Bazley against Temple for masses 3, 1 and 200 and charges −1/2, −1 and 6

In the 3D continuum (ħ = 1), three particles with masses 3, 1 and 200 and charges −1/2, −1 and 6 have
H = p₁²/6 + p₂²/2 + p₃²/400 + 1/(2r₁₂) − 3/r₁₃ − 6/r₂₃.
E is the bottom of the spectrum at zero total momentum.

Final and intermediate bounds are rounded outwards (lower ones down, upper ones up), with the masses around a fixed centre rounded up. Gaps come from the printed bounds.

1. Bazley's projection. Since p₃² = (p₁ + p₂)² = p₁²/2 − p₂² + 2((1/2)p₁ + p₂)², the kinetic energy is at least that of masses 2.98 and 1.01 around a fixed centre. Without 1/(2r₁₂) the ground state is exp(−8.94r₁₃ − 6.06r₂₃), at −13.41 − 18.18 = −31.59, and the next level is 10.0575 higher. That alone gives E ≥ −31.59. The bare ground state has ⟨r₁₂⟩ = 3/17.88 + 3/12.12 − (3·8.94² + 7·8.94·6.06 + 3·6.06²)/(2·15³) ≤ 0.3073, so by Cauchy–Schwarz 1/(2r₁₂) is at least (1/2)/0.3073 times its projector. That lifts this one state and leaves the next level where it is.
E ≥ −31.59 + min((1/2)/0.3073, 10.0575) ≥ −29.963. It also shows that H's second level is at least −21.533.

2. Unscreened exponents. For ψ = exp(−8.87r₁₃ − 5.97r₂₃),
Hψ/ψ = −187314367/6000000 + 61/(60000r₁₃) − 0.00015/r₂₃ + 1/(2r₁₂) − 0.2647695·cos θ, with θ the angle at 3.
1/r₁₃ has mean and standard deviation 8.87, and 1/r₂₃ has 5.97; cos θ has mean 0 and variance 1/3. These are independent. Particle 2's cloud has the potential 1/r − (5.97 + 1/r)e^(−11.94r), and ⟨1/r₁₂²⟩ = ∫k dk/((1 + k²/314.7076)(1 + k²/142.5636))².
⟨1/r₁₂⟩ = 8.87·5.97·(8.87² + 3·8.87·5.97 + 5.97²)/14.84³ ≈ 4.42634
⟨1/r₁₂²⟩ = 2·52.9539²·114.3178/43.036² − 8·52.9539⁴·ln(8.87/5.97)/43.036³ ≈ 33.6937, so Var(1/r₁₂) ≈ 14.101
⟨1/(r₁₂r₁₃)⟩ = 8.87²·5.97·20.81/14.84² ≈ 44.3839, so their covariance is about 5.1223
⟨1/(r₁₂r₂₃)⟩ = 5.97²·8.87·23.71/14.84² ≈ 34.0358, so their covariance is about 7.6106
⟨cos θ/r₁₂⟩ = 52.9539²/14.84³ ≈ 0.85801
H's mean is −187314367/6000000 + (61/60000)·8.87 − 0.00015·5.97 + (1/2)·4.42634, between −28.998 and −28.997, so E ≤ −28.997. Its variance, about ((61/60000)·8.87)² + (0.00015·5.97)² + 0.2647695²/3 + (1/4)·14.101 + (61/60000)·5.1223 − 0.00015·7.6106 − 0.2647695·0.85801, is at most 3.326.
Temple's inequality, mean − variance/(second level − mean), gives E ≥ −28.998 − 3.326/(28.997 − 21.533) ≥ −29.444.

3. Screened exponents. For ψ = exp(−8.6r₁₃ − 5.7r₂₃),
Hψ/ψ = −692107/24000 − 271/(3000r₁₃) − 0.2715/r₂₃ + 1/(2r₁₂) − 0.2451·cos θ.
1/r₁₃ has mean and standard deviation 8.6, and 1/r₂₃ has 5.7.
⟨1/r₁₂⟩ = 8.6·5.7·(8.6² + 3·8.6·5.7 + 5.7²)/14.3³ ≈ 4.24972
⟨1/r₁₂²⟩ = 2·49.02²·106.45/41.47² − 8·49.02⁴·ln(8.6/5.7)/41.47³ ≈ 31.0767, so Var(1/r₁₂) ≈ 13.017
⟨1/(r₁₂r₁₃)⟩ = 8.6²·5.7·20/14.3² ≈ 41.2316, so their covariance is about 4.6840
⟨1/(r₁₂r₂₃)⟩ = 5.7²·8.6·22.9/14.3² ≈ 31.2904, so their covariance is about 7.0670
⟨cos θ/r₁₂⟩ = 49.02²/14.3³ ≈ 0.82175
H's mean is −692107/24000 − (271/3000)·8.6 − 0.2715·5.7 + (1/2)·4.24972, between −29.038 and −29.037, so E ≤ −29.037. Its variance, about ((271/3000)·8.6)² + (0.2715·5.7)² + 0.2451²/3 + (1/4)·13.017 − (271/3000)·4.6840 − 0.2715·7.0670 − 0.2451·0.82175, is at most 3.730.
Temple's inequality gives E ≥ −29.038 − 3.730/(29.037 − 21.533) ≥ −29.536.

4. Retuned exponents, aimed at Temple's bound. For ψ = exp(−8.8r₁₃ − 5.87r₂₃),
Hψ/ψ = −364978307/12000000 − 17/(750r₁₃) − 0.10065/r₂₃ + 1/(2r₁₂) − 0.25828·cos θ.
1/r₁₃ has mean and standard deviation 8.8, and 1/r₂₃ has 5.87.
⟨1/r₁₂⟩ = 8.8·5.87·(8.8² + 3·8.8·5.87 + 5.87²)/14.67³ ≈ 4.366384
⟨1/r₁₂²⟩ = 2·51.656²·111.8969/42.9831² − 8·51.656⁴·ln(8.8/5.87)/42.9831³ ≈ 32.79828, so Var(1/r₁₂) ≈ 13.733
⟨1/(r₁₂r₁₃)⟩ = 8.8²·5.87·20.54/14.67² ≈ 43.38541, so their covariance is about 4.9612
⟨1/(r₁₂r₂₃)⟩ = 5.87²·8.8·23.47/14.67² ≈ 33.06829, so their covariance is about 7.4376
⟨cos θ/r₁₂⟩ = 51.656²/14.67³ ≈ 0.84518
H's mean is −364978307/12000000 − (17/750)·8.8 − 0.10065·5.87 + (1/2)·4.366384, between −29.022 and −29.021, so E ≤ −29.021. Its variance, about ((17/750)·8.8)² + (0.10065·5.87)² + 0.25828²/3 + (1/4)·13.733 − (17/750)·4.9612 − 0.10065·7.4376 − 0.25828·0.84518, is at most 2.765.
Temple's inequality gives E ≥ −29.022 − 2.765/(29.021 − 21.533) ≥ −29.392.

Result: −29.392 ≤ E ≤ −29.037. Relative to the trial state's total binding, 29.037, the gaps are 8.8% (no repulsion), 3.2% (Bazley), 1.4% (Temple, unscreened exponents), 1.7% (Temple, screened exponents) and 1.2% (Temple, retuned exponents). A large basis gives −29.056 (uncertified), 0.336 above the lower bound and 0.019 below the upper. By Eckart's inequality, the ground state's weight in exp(−8.6r₁₃ − 5.7r₂₃) is at least (29.037 − 21.533)/(29.392 − 21.533) ≥ 0.954.

Second case. Three particles with masses 3, 1 and 200 and charges −3/4, −1 and 6 have
H = p₁²/6 + p₂²/2 + p₃²/400 + 3/(4r₁₂) − 9/(2r₁₃) − 6/r₂₃.

1. Bazley's projection. Since p₃² = (p₁ + p₂)² = p₁²/2 − p₂² + 2((1/2)p₁ + p₂)², the kinetic energy is at least that of masses 2.98 and 1.01 around a fixed centre. Without 3/(4r₁₂) the ground state is exp(−13.41r₁₃ − 6.06r₂₃), at −30.1725 − 18.18 = −48.3525, and the next level is 13.635 higher. That alone gives E ≥ −48.353. The bare ground state has ⟨r₁₂⟩ = 3/26.82 + 3/12.12 − (3·13.41² + 7·13.41·6.06 + 3·6.06²)/(2·19.47³) ≤ 0.2769, so by Cauchy–Schwarz 3/(4r₁₂) is at least (3/4)/0.2769 times its projector.
E ≥ −48.3525 + min((3/4)/0.2769, 13.635) ≥ −45.644. It also shows that H's second level is at least −34.718.

2. Unscreened exponents. For ψ = exp(−13.3r₁₃ − 5.97r₂₃),
Hψ/ψ = −574001327/12000000 − 1/(6000r₁₃) − 0.00015/r₂₃ + 3/(4r₁₂) − 0.397005·cos θ, with θ the angle at 3.
1/r₁₃ has mean and standard deviation 13.3, and 1/r₂₃ has 5.97; cos θ has mean 0 and variance 1/3. These are independent. Particle 2's cloud has the potential 1/r − (5.97 + 1/r)e^(−11.94r), and ⟨1/r₁₂²⟩ = ∫k dk/((1 + k²/707.56)(1 + k²/142.5636))².
⟨1/r₁₂⟩ = 13.3·5.97·(13.3² + 3·13.3·5.97 + 5.97²)/19.27³ ≈ 5.00151
⟨1/r₁₂²⟩ = 2·79.401²·212.5309/141.2491² − 8·79.401⁴·ln(13.3/5.97)/141.2491³ ≈ 43.9362, so Var(1/r₁₂) ≈ 18.921
⟨1/(r₁₂r₁₃)⟩ = 13.3²·5.97·25.24/19.27² ≈ 71.7800, so their covariance is about 5.2599
⟨1/(r₁₂r₂₃)⟩ = 5.97²·13.3·32.57/19.27² ≈ 41.5771, so their covariance is about 11.718
⟨cos θ/r₁₂⟩ = 79.401²/19.27³ ≈ 0.88106
H's mean is −574001327/12000000 − (1/6000)·13.3 − 0.00015·5.97 + (3/4)·5.00151, between −44.086 and −44.085, so E ≤ −44.085. Its variance, about ((1/6000)·13.3)² + (0.00015·5.97)² + 0.397005²/3 + (9/16)·18.921 − 0.00025·5.2599 − 0.000225·11.718 − 0.5955075·0.88106, is at most 10.17.
Temple's inequality, mean − variance/(second level − mean), gives E ≥ −44.086 − 10.17/(44.085 − 34.718) ≥ −45.172.

3. Screened exponents. For ψ = exp(−13r₁₃ − 5.5r₂₃),
Hψ/ψ = −210191/4800 − 61/(600r₁₃) − 0.4725/r₂₃ + 3/(4r₁₂) − 0.3575·cos θ.
1/r₁₃ has mean and standard deviation 13, and 1/r₂₃ has 5.5.
⟨1/r₁₂⟩ = 13·5.5·(13² + 3·13·5.5 + 5.5²)/18.5³ ≈ 4.67228
⟨1/r₁₂²⟩ = 2·71.5²·199.25/138.75² − 8·71.5⁴·ln(13/5.5)/138.75³ ≈ 38.4906, so Var(1/r₁₂) ≈ 16.660
⟨1/(r₁₂r₁₃)⟩ = 13²·5.5·24/18.5² ≈ 65.1804, so their covariance is about 4.4408
⟨1/(r₁₂r₂₃)⟩ = 5.5²·13·31.5/18.5² ≈ 36.1939, so their covariance is about 10.496
⟨cos θ/r₁₂⟩ = 71.5²/18.5³ ≈ 0.80742
H's mean is −210191/4800 − (61/600)·13 − 0.4725·5.5 + (3/4)·4.67228, between −44.206 and −44.205, so E ≤ −44.205. Its variance, about ((61/600)·13)² + (0.4725·5.5)² + 0.3575²/3 + (9/16)·16.660 − 0.1525·4.4408 − 0.70875·10.496 − 0.53625·0.80742, is at most 9.365.
Temple's inequality gives E ≥ −44.206 − 9.365/(44.205 − 34.718) ≥ −45.194.

4. Retuned exponents, aimed at Temple's bound. For ψ = exp(−13.25r₁₃ − 5.7r₂₃),
Hψ/ψ = −22092263/480000 − 41/(2400r₁₃) − 0.2715/r₂₃ + 3/(4r₁₂) − 0.377625·cos θ.
1/r₁₃ has mean and standard deviation 13.25, and 1/r₂₃ has 5.7.
⟨1/r₁₂⟩ = 13.25·5.7·(13.25² + 3·13.25·5.7 + 5.7²)/18.95³ ≈ 4.823700
⟨1/r₁₂²⟩ = 2·75.525²·208.0525/143.0725² − 8·75.525⁴·ln(13.25/5.7)/143.0725³ ≈ 40.98067, so Var(1/r₁₂) ≈ 17.7126
⟨1/(r₁₂r₁₃)⟩ = 13.25²·5.7·24.65/18.95² ≈ 68.69183, so their covariance is about 4.77781
⟨1/(r₁₂r₂₃)⟩ = 5.7²·13.25·32.2/18.95² ≈ 38.60140, so their covariance is about 11.1063
⟨cos θ/r₁₂⟩ = 75.525²/18.95³ ≈ 0.838212
H's mean is −22092263/480000 − (41/2400)·13.25 − 0.2715·5.7 + (3/4)·4.823700, between −44.182 and −44.181, so E ≤ −44.181. Its variance, about ((41/2400)·13.25)² + (0.2715·5.7)² + 0.377625²/3 + (9/16)·17.7126 − 0.025625·4.77781 − 0.40725·11.1063 − 0.5664375·0.838212, is at most 7.337.
Temple's inequality gives E ≥ −44.182 − 7.337/(44.181 − 34.718) ≥ −44.958.

Result: −44.958 ≤ E ≤ −44.205. Relative to the trial state's total binding, 44.205, the gaps are 9.4% (no repulsion), 3.3% (Bazley), 2.2% (Temple, unscreened exponents), 2.2% (Temple, screened exponents) and 1.7% (Temple, retuned exponents). A large basis gives −44.236 (uncertified). By Eckart's inequality, the ground state's weight in exp(−13r₁₃ − 5.5r₂₃) is at least (44.205 − 34.718)/(44.958 − 34.718) ≥ 0.926.